A moment bootstrap for the t–J model on the diamond chain with flux π at n = 5/9

Spin-½ electrons move on an infinite one-dimensional lattice with sites A, B and C in each cell, and the operators c are projected so that no site is doubly occupied. Each cell's bonds, with the far end's cell offset in brackets, are A–B, A–C, B–A(1), with t = 1; C–A(1), with t = −1. Coordination numbers are 4 for A, and 2 for B and C.

  H = Σ_bonds [−t T_ij + J(S_i·S_j − (1/4) n_i n_j)],

with T_ij = Σ_σ (c†_iσ c_jσ + h.c.), n_i = n_i↑ + n_i↓ and S_i the spin at i. Here J = 0.3. There are n = 5/9 electrons per site, or 5/3 per cell, and e is the ground-state energy per site. Which families of operators raise the lower bound on e most?

Bounds on e are rounded outwards (lower ones down, upper ones up). Gaps and percentages come from the rounded bounds.

For any operators O_a, the matrix ⟨O_a† O_b⟩ is positive semidefinite. The expectation values (moments) of a ground state averaged over the symmetries of H obey this. So the least energy of all symmetric moments that do, and that have the given density, is a lower bound, which a sum of squares certifies. Symmetries may change signs of c, so within a type a hopping on a bond of opposite t counts with a minus sign. Sites are named by position, so B1 is site B of cell 1. The equations of motion
  [c↑(A1), H] = −[c↑(B0) + c↑(B1) + c↑(C1)] + c↑(C0) − 0.075 [n(B0) + n(C0) + n(B1) + n(C1)] c↑(A1) + 0.15([S(B0) + S(C0) + S(B1) + S(C1)]·σ c(A1))↑ + 0.5 n(A1) [c↑(B0) + c↑(B1) + c↑(C1)] − (S(A1)·σ [c(B0) + c(B1) + c(C1)])↑ − 0.5 n(A1) c↑(C0) + (S(A1)·σ c(C0))↑,
  [c↑(B0), H] = −[c↑(A0) + c↑(A1)] − 0.075 [n(A0) + n(A1)] c↑(B0) + 0.15([S(A0) + S(A1)]·σ c(B0))↑ + 0.5 n(B0) [c↑(A0) + c↑(A1)] − (S(B0)·σ [c(A0) + c(A1)])↑
suggest which O to try, with σ the Pauli matrices.

Positive density matrices on single bonds, kept throughout, give e ≥ −1.2642. At that optimum the amplitudes g = ⟨c†_i↑ c_j↑⟩ around site A have Σg² = 4 × 0.2344² ≈ 0.220, above Pauli's limit ⟨n↑⟩(1 − ⟨n↑⟩) = 0.202 × 0.798 ≈ 0.161. Operators are taken from windows: those of radius 0 to 6, counted in bonds, around the sites A0 B0 hold 2, 6, 9, 12, 15, 18 and 21 sites. Taking as O every c_i and c†_i in the largest window gives −1.0328. That optimum has Σg² = 4 × 0.1775² ≈ 0.126. The site is empty, spin up or spin down with probabilities 0.3623, 0.31885 and 0.31885, and Cauchy–Schwarz limits Σg² to 0.3623 × 0.31885 ≈ 0.116, so no state has these moments.

Upper bounds come from trial states. Uncorrelated sites, filled at random, have energy −5/162. A Fermi sea with one fixed spin direction on each site (a net spin of 0.28 per site) gives e ≤ −0.6666. Matrix-product states of bond dimension 16, 40 and 100 give e ≤ −0.7419, −0.7434 and −0.7436. A gap is the distance from a lower bound to −0.7436, relative to the energy −5/162 + 0.7436 ≈ 0.7127 gained over the uncorrelated sites.

Each round now tries every remaining family and keeps the best. One-site operators fill the window of radius 3, and the others that of radius 2, which has 10 bonds. Here a pair i, j is a bond; a triple i, j, k is any three connected sites; l is two bonds from i; ñ_i = n_i − 2/3. Adjoints and all spin components are included. The 4-site ρ is the density matrix of the sites A0 B0 C0 A1. A ground state also has ⟨[H, O]⟩ = 0, which is tried for number-conserving O of low degree whose equation needs no new moments. Trials above a size limit were skipped. Each entry is the rise of the rounded lower bound, in percent of the distance 0.2892 from −1.0328 to the upper bound, and 0 stands for anything under 0.05.
family | new moments at first | round 1 | round 2 | round 3
{n_i, S_i, c†_i c_j} | 101 | 55.9 | 1.3 | 0.2
c_i c_j | 26 | 0 | 0.7 | 0.1
ñ_i c_j | 85 | 54.2 | 2.0 | not tried
S_i c_j | 116 | 80.7 | kept | kept
S_i S_j | 34 | 0 | 0 | 0
ñ_i ñ_j | 17 | 0 | 0 | 0
c†_i c_j c_k | 1055 | 60.0 | 9.5 | kept
c†_i c_l | 67 | 0 | 0 | 0
ñ_i c_l | 117 | 0 | 0.4 | not tried
S_i c_l | 168 | 0 | 5.2 | not tried
S_i S_l | 53 | 0 | 0 | 0
4-site ρ | 34 | 43.3 | 3.7 | 0.8
⟨[H, O]⟩ = 0 | 0 | no equations | no equations | 0
Once S_i c_j is in, the gain from S_i c_l grows from 0% to 5.2%. Once S_i c_j is in, the gain from c_i c_j grows from 0% to 0.7%. Most of what {n_i, S_i, c†_i c_j} offered in round 1 is also supplied by S_i c_j. Most of what ñ_i c_j offered in round 1 is also supplied by S_i c_j.

In the ladder each row adds to those above it. The last columns are some uncertified means at one optimum. Sums and limits use their unrounded values.
added | moments | largest matrix | seconds for this solve alone | lower bound | gap | T_ij | S_i·S_j | n_i n_j | Σg² | its Cauchy–Schwarz limit
bonds only | 5 | 2 | <0.1 | −1.2642 | 73% | 0.938 | −0.026 | 0.035 | 0.220 | 0.120
c_i | 23 | 21 | <0.1 | −1.0328 | 41% | 0.710 | −0.162 | 0.216 | 0.126 | 0.116
S_i c_j | 139 | 41 | <0.1 | −0.7993 | 7.8% | 0.566 | −0.076 | 0.141 | 0.080 | 0.124
c†_i c_j c_k | 1504 | 143 | 6 | −0.7717 | 3.9% | 0.544 | −0.055 | 0.239 | 0.074 | 0.124
4-site ρ | 1510 | 143 | 5 | −0.7693 | 3.6% | 0.543 | −0.052 | 0.241 | 0.074 | 0.124

From the bound −0.7693 after round 3, leaving out c_i costs 0.0659; S_i c_j costs 0.0253; c†_i c_j c_k costs 0.0192; 4-site ρ costs 0.0024.

The gap 0.0257 of the best bound splits among the terms of H by the difference of their uncertified means (each T as on the first bond of its type):
term | coefficient per site | mean in the bound | in the best trial state | part of the gap
T_ij | −4/3 | 0.5434 | 0.5237 | 0.0263
S_i·S_j | 0.4 | −0.05170 | −0.05174 | −0.00002
n_i n_j | −0.1 | 0.2407 | 0.2473 | −0.0007
These approximate parts add up to 0.0256.

Result: −0.7693 ≤ e ≤ −0.7436, a gap of 3.6%. The best mean-field energy found, −0.6666, is too high by 0.0770 to 0.1027.